Boundary terms in a cluster bound for the extended Hubbard model of poly(p-phenylene ketone)

An infinite chain of C7H4O units is modelled by one π orbital on each of the sites A, B, C, D, E, F, G (carbon); L (carbonyl oxygen). Each cell's bonds, with the far end's cell offset in brackets, are of four types:
  α: G–L, with t = 2.6
  β: A–B, A–F, C–D, D–E, with t = 2.4
  γ: B–C, E–F, with t = 2.4
  δ: D–G, G–A(1), with t = 2.2
Coordination numbers are 3 for A, D and G, 2 for B, C, E and F, and 1 for L.

  H = Σ_bonds [−t T_ij + V q_i q_j] + Σ_sites [(U/2) q_i² + ε q_i],

with T_ij = Σ_σ (c†_iσ c_jσ + h.c.) and q_i = n_i − 1. Here V = 5 and U = 11; ε = 0 on A, B, C, D, E, F and G; ε = −2.4 on L. Energies are in eV. There are n = 9/8 electrons per site, or 9 per cell (the neutral chain has 8 per cell, so it is doped), and e is the ground-state energy per site.

Take the cluster B0 C0 D0 E0 G0 L0, with sites numbered 1 to 6 in that order. Sites are named by position, so B1 is site B of cell 1. Which equalities between the means of equivalent operators raise its lower bound on e most, once the weights of H's own terms are optimized?

Bounds are rounded outwards (lower ones down, upper ones up). Gaps and percentages come from the printed numbers.

Averaging a ground state over the lattice's symmetries keeps its energy and gives equivalent terms equal means. The equivalent sites are A ~ D and B ~ C ~ E ~ F. So if a cluster operator h has the same total coefficient, for each type of term, as one cell of H − μ Σ q_i, then 8e − μ = ⟨h⟩, which is at least the lowest level λ of h over all sectors of particle number and Sᶻ. Each bound has its own best μ, and a cluster's means refer to a mixture of the lowest states of h with the right density. The cluster has the bonds α 56, β 23 34, γ 12, δ 35. Equal weights give
  h = −2.6 T_56 − 4.8(T_12 + T_23 + T_34) − 4.4 T_35 + 11 q_3² + (22/3)(q_1² + q_2² + q_4²) + 5.5(q_5² + q_6²) + 5 q_5 q_6 + 10(q_1 q_2 + q_2 q_3 + q_3 q_4 + q_3 q_5) − 2.4 q_6 − μ[(q_5 + q_6) + 2 q_3 + (4/3)(q_1 + q_2 + q_4)],
and e ≥ −2.3603 at μ ≈ 2.75. The largest sector has 400 states. Some of the means that should agree are (uncertified)
  q_1² 0.480, q_2² 0.484, q_4² 0.296;
  T_23 0.659, T_34 1.136;
  q_2 q_3 −0.236, q_3 q_4 −0.207;
  q_1 0.234, q_2 −0.176, q_4 0.019.
The optimized weights, at μ = 3.31, round to
  h = −2.6 T_56 − 6.43 T_23 − 3.17 T_34 − 4.8 T_12 − 4.4 T_35 + 11 q_3² + 5.14 q_1² + 14.96 q_2² + 1.9 q_4² + 5.5 q_5² + 5.5 q_6² + 5 q_5 q_6 + 14.57 q_2 q_3 + 5.43 q_3 q_4 + 10 q_1 q_2 + 10 q_3 q_5 − 5.71 q_6 − 6.62 q_3 − 3.03 q_1 − 8.45 q_2 − 1.76 q_4 − 3.31 q_5.
With 0, 1, 2, … electrons the lowest levels are about 117.88, 62.91, 25.69, 7.36, −6.71, −15.59, −20.828, −20.826, −19.12, −13.84, −4.07, 19.74, 60.12. The proved minimum gives e ≥ [−20.8278 + 3.31]/8 ≥ −2.1898. A separate certificate, not shown, has less rounded coefficients, and its own minimum over all particle numbers gives −2.1896.

Upper bounds come from trial states. Uncorrelated sites, filled at random so as to minimize just the on-site terms, have energy 0.3875. A Hartree–Fock state (local spins up to 0.25, a net spin of 0.06 per site, densities that differ by up to 0.25 on equivalent sites) gives e ≤ −1.4246. Matrix-product states of bond dimension 16, 40 and 100 give e ≤ −1.6569, −1.7380 and −1.7457. A gap is the distance from a lower bound to −1.7457, relative to the energy 0.3875 + 1.7457 = 2.1332 gained over the uncorrelated sites.

If operators O₁ and O₂ are equivalent in the lattice, a multiple of O₁ − O₂ may be added to h, and the best one forces ⟨O₁⟩ = ⟨O₂⟩. We write X_ij = Σ_σ (c†_iσ c_jσ + h.c.)(n_i,−σ − ½). For the five types of operator whose means disagree most, among simple ones on up to three orbitals, imposing just the most violated relation gives
  T_26 − T_46, with mean 0.263: e ≥ −2.1785;
  q_5² T_26 − q_5² T_46, with mean 0.126: e ≥ −2.1829;
  q_3² T_26 − q_3² T_46, with mean 0.125: e ≥ −2.1824;
  X_62 − X_64, with mean 0.125: e ≥ −2.1783;
  q_4² T_26 − q_2² T_46, with mean 0.115: e ≥ −2.1818.
Each step below makes such trials and keeps the best, reoptimizing all coefficients. An arrow is a translation, and ~ another symmetry.
step | O₁ | O₂ | their sites | ⟨O₁⟩, ⟨O₂⟩ before | both after | lower bound | its rise as a share of the starting gap
1 | X_62 | X_64 | L0 C0 ~ L0 E0 | −0.052, −0.177 | −0.099 | −2.1783 | 2.5%
2 | q_4 q_1² | q_1 q_4² | E0 B0 ~ B0 E0 | 0.040, −0.036 | 0.004 | −2.1692 | 2.1%
3 | X_26 | X_46 | C0 L0 ~ E0 L0 | −0.014, −0.098 | −0.033 | −2.1628 | 1.4%
4 | X_43 | X_23 | E0 D0 ~ C0 D0 | 0.114, 0.051 | 0.065 | −2.1589 | 0.9%
5 | X_14 | X_41 | B0 E0 ~ E0 B0 | 0.003, −0.065 | −0.025 | −2.1562 | 0.6%
6 | q_6² T_25 | q_6² T_45 | L0 C0 G0 ~ L0 E0 G0 | 0.048, −0.017 | 0.025 | −2.1541 | 0.5%
7 | q_2 T_45 | q_4 T_25 | C0 E0 G0 ~ E0 C0 G0 | 0.033, −0.011 | 0.013 | −2.1521 | 0.5%
8 | X_12 | X_21 | B0 C0 ~ C0 B0 | 0.063, 0.028 | 0.046 | −2.1502 | 0.4%
9 | q_5 T_26 | q_5 T_46 | G0 C0 L0 ~ G0 E0 L0 | 0.054, 0.012 | 0.039 | −2.1488 | 0.3%

Optimizing the weights of H's terms imposes 6 relations and gives −2.1896. Whole families, with S_i the spin at i, P_ij = c†_i↑ c†_i↓ c_j↓ c_j↑ + h.c., Y_ij = Σ_σ (c†_iσ c_jσ + h.c.)(n_i,−σ − n_j,−σ)², S_ij = ½ c†_i σ c_j + h.c. (σ being the Pauli matrices) and R_kij = c†_k↑ c†_k↓ (c_i↓ c_j↑ + c_j↓ c_i↑) + h.c., add to that:
family | more relations | lower bound | share of that gap closed
+ X_ij | 9 | −2.1553 | 7.7%
+ q_i q_j² | 9 | −2.1621 | 6.2%
+ q_k T_ij | 12 | −2.1668 | 5.1%
+ q_k² T_ij | 12 | −2.1743 | 3.4%
+ S_k·S_ij | 12 | −2.1754 | 3.2%
+ q_k S_i·S_j | 12 | −2.1770 | 2.8%
+ T_ij | 2 | −2.1770 | 2.8%
+ q_i q_j | 2 | −2.1776 | 2.7%
+ q_k² S_i·S_j | 12 | −2.1799 | 2.2%
+ q_i² q_j² | 3 | −2.1814 | 1.8%
+ R_kij | 12 | −2.1834 | 1.4%
+ Y_ij | 3 | −2.1853 | 1.0%
+ S_i·S_j | 3 | −2.1884 | 0.3%
+ q_k q_i q_j | 3 | −2.1885 | 0.2%
+ the families on up to two orbitals together | 34 | −2.1412 | 11%
+ the families on up to three orbitals together | 109 | −2.1344 | 12%
The first eight families' largest mismatches at the optimized weights are X_62 −0.052 against X_64 −0.177; q_4 q_1² 0.037 against q_1 q_4² −0.032; q_5 T_34 −0.078 against q_5 T_23 −0.146; q_5² T_26 −0.081 against q_5² T_46 −0.207; S_6·S_23 −0.017 against S_6·S_34 −0.063; q_5 S_2·S_3 0.010 against q_5 S_3·S_4 −0.007; T_26 −0.161 against T_46 −0.424; q_2 q_6 −0.030 against q_4 q_6 −0.081.
The family P_ij, with three relations, gains next to nothing alone and has no row. The last row took 13 s from a warm start, and the nine chosen relations reach 74% of its gain over their starting point.

The gap 0.3887 of the best bound splits among the terms of H by the difference of their uncertified means:
term | coefficient per site | mean in the bound | in the best trial state | part of the gap
q_i² on A and D | 1.375 | 0.509 | 0.478 | −0.043
q_i² on B, C, E and F | 2.75 | 0.417 | 0.397 | −0.055
q_i² on G | 0.6875 | 0.513 | 0.502 | −0.008
q_i² on L | 0.6875 | 0.561 | 0.581 | 0.014
q_i on L | −0.3 | 0.525 | 0.550 | −0.008
T_ij on α bonds | −0.325 | 1.282 | 1.280 | 0.001
q_i q_j on α bonds | 0.625 | −0.329 | −0.340 | −0.007
T_ij on β bonds | −1.2 | 0.950 | 0.898 | 0.062
q_i q_j on β bonds | 2.5 | −0.212 | −0.183 | 0.073
T_ij on γ bonds | −0.6 | 1.550 | 1.414 | 0.082
q_i q_j on γ bonds | 1.25 | −0.298 | −0.265 | 0.041
T_ij on δ bonds | −0.55 | 1.057 | 0.786 | 0.149
q_i q_j on δ bonds | 1.25 | −0.308 | −0.238 | 0.088

Result: −2.1344 ≤ e ≤ −1.7457 eV, a gap of 18%. The lower bound comes from adding the families on up to three orbitals together, by a separate certificate that is not shown. The best mean-field energy found, −1.4246, is too high by 0.3211 to 0.7098.